The head of the 2 ← 0 band of ⁷⁵As¹⁶O⁺

For the ¹Σ⁺ state of ⁷⁵As¹⁶O⁺, let ρ = r/(1.584 Å) > 0 be the scaled bond length and z = 1 − 1/ρ. At rotational quantum number J, in cm⁻¹,

H_J = 0.5097(−d²/dρ² + J(J + 1)/ρ²) + V, V = 591000z² − 730000z³ − 960000z⁴ − 140000z⁵ + 30000000z⁶.

The constant B = 0.5097 belongs to the reduced mass 13.181 u. V was fitted to CCSD(T)/def2-TZVPP energies from 1.40 to 1.82 Å (rms error 4 cm⁻¹ about its unrounded minimum) and made to keep a single well outside that range; the rounded numbers define H_J.

Its eigenvalues are E(v, J), v = 0, 1, …. The R branch has lines R(J) = E(2, J + 1) − E(0, J). Find a J at which they stop rising and turn back, and prove it. All claims are about this model, not about experiment.

Bounds, including derived ones, are rounded outwards (lower ones down, upper ones up). Widths come from the rounded bounds, not all of which are printed.

An uncertified grid solution has rotational constants B₀ = 0.508106 and B₂ = 0.501665. With m = J + 1 the lines are then near 2159.46 + 1.009771m − 0.006441m², highest at J ≈ 77.4. The centrifugal term −4Dm³, with D = 0.5097²/591000 = 4.40×10⁻⁷, moves this to 75.0, and the grid's own lines peak at J = 74. A proof needs opposite signs for

R(74) − R(73) = E(2, 75) − E(2, 74) − E(0, 74) + E(0, 73),
R(75) − R(74) = E(2, 76) − E(2, 75) − E(0, 75) + E(0, 74).

Upper bounds alone decide neither. Sharp lower bounds up to v = 2 need a rough one on v = 3. Sturm's theorem gives V ≥ 452000z² on z < 1. This Kratzer potential has the exact levels 452000·(1 − g/n²), with g = 452000/0.5097 = 886796.155 and n = v + ½ + √(g + (J + ½)²). Hence E(3, 73) ≥ 6047 (n = 948.062547), E(3, 74) ≥ 6121 (n = 948.140887), E(3, 75) ≥ 6196 (n = 948.220278) and E(3, 76) ≥ 6271 (n = 948.300722).

At J = 75, the 3 functions ρ^(1058 + k) exp(−1047ρ), k = 0, 1, 2, have Ritz values θ = 3429.12, 4496.69, 5552.60, rounded up. The residuals (H − θᵢ)φᵢ of the Ritz vectors have the Gram matrix

G ≈ [352.1, −109.5, 67.70; −109.5, 1384, −332.9; 67.70, −332.9, 3353].

The distances to 6196 are d = 2767, 1699, 643.4. Lehmann's lower bounds are the eigenvalues of the matrix form of Temple's formula,

θᵢδᵢⱼ − Gᵢⱼ/√(dᵢdⱼ) ≈ [3428.99, 0.05, −0.05; 0.05, 4495.87, 0.32; −0.05, 0.32, 5547.38],

namely E(0, 75) ≥ 3428.98, E(1, 75) ≥ 4495.87 and E(2, 75) ≥ 5547.38.

The table's first two rows take their upper bounds from ρ^1058 to ρ^1060, times exp(−1047ρ), and each later row adds one power at either end. Widths of enclosures are relative to 2B = 1.0194, the spacing of lines near the band's origin. Bounds that are not printed are kept to 6 decimals. Lehmann's times leave out optimizing the Kratzer potential and the exponents.

lower bounds | width of E(0, 75) | width of E(2, 75) | R(74) − R(73) | R(75) − R(74) | time
Kratzer | 6600% | 29200% | [−366, 366] | [−365, 366] | 300 ms
Lehmann, 3 functions | 14% | 512% | [−6, 6] | [−6, 6] | 30 ms
Lehmann, 5 functions | 0.0069% | 498% | [−6, 6] | [−6, 6] | 30 ms
Lehmann, 7 functions | 0.00020% | 0.65% | [0.002, 0.016] | [−0.012, 0.002] | 30 ms
Lehmann, 9 functions | 9.8×10⁻⁵% | 0.032% | [0.00866, 0.00930] | [−0.00552, −0.00482] | 40 ms
Lehmann, 11 functions | 9.8×10⁻⁵% | 0.00039% | [0.008988, 0.008998] | [−0.005165, −0.005155] | 40 ms

Both signs are first decided with 9 functions. The last row gives

J | E(0, J) | E(2, J + 1) | R(J)
73 | [3279.053955, 3279.053956] | [5477.040779, 5477.040783] | [2197.986823, 2197.986828]
74 | [3353.536679, 3353.536680] | [5551.532496, 5551.532500] | [2197.995816, 2197.995821]
75 | [3429.006108, 3429.006109] | [5626.996765, 5626.996769] | [2197.990656, 2197.990661]

So the R branch of ⁷⁵As¹⁶O⁺ turns back at J = 74, about 38.5 cm⁻¹ above the band's origin. The rigid estimate 77.4 is 3 lines too late, and the corrected one, 75.0, is 1 line too late.

Gaps and ratios use the printed bounds unless stated. Intermediate decimals and uncertified values are each rounded from full precision, but the formula for the lines and both estimates of J use the printed constants.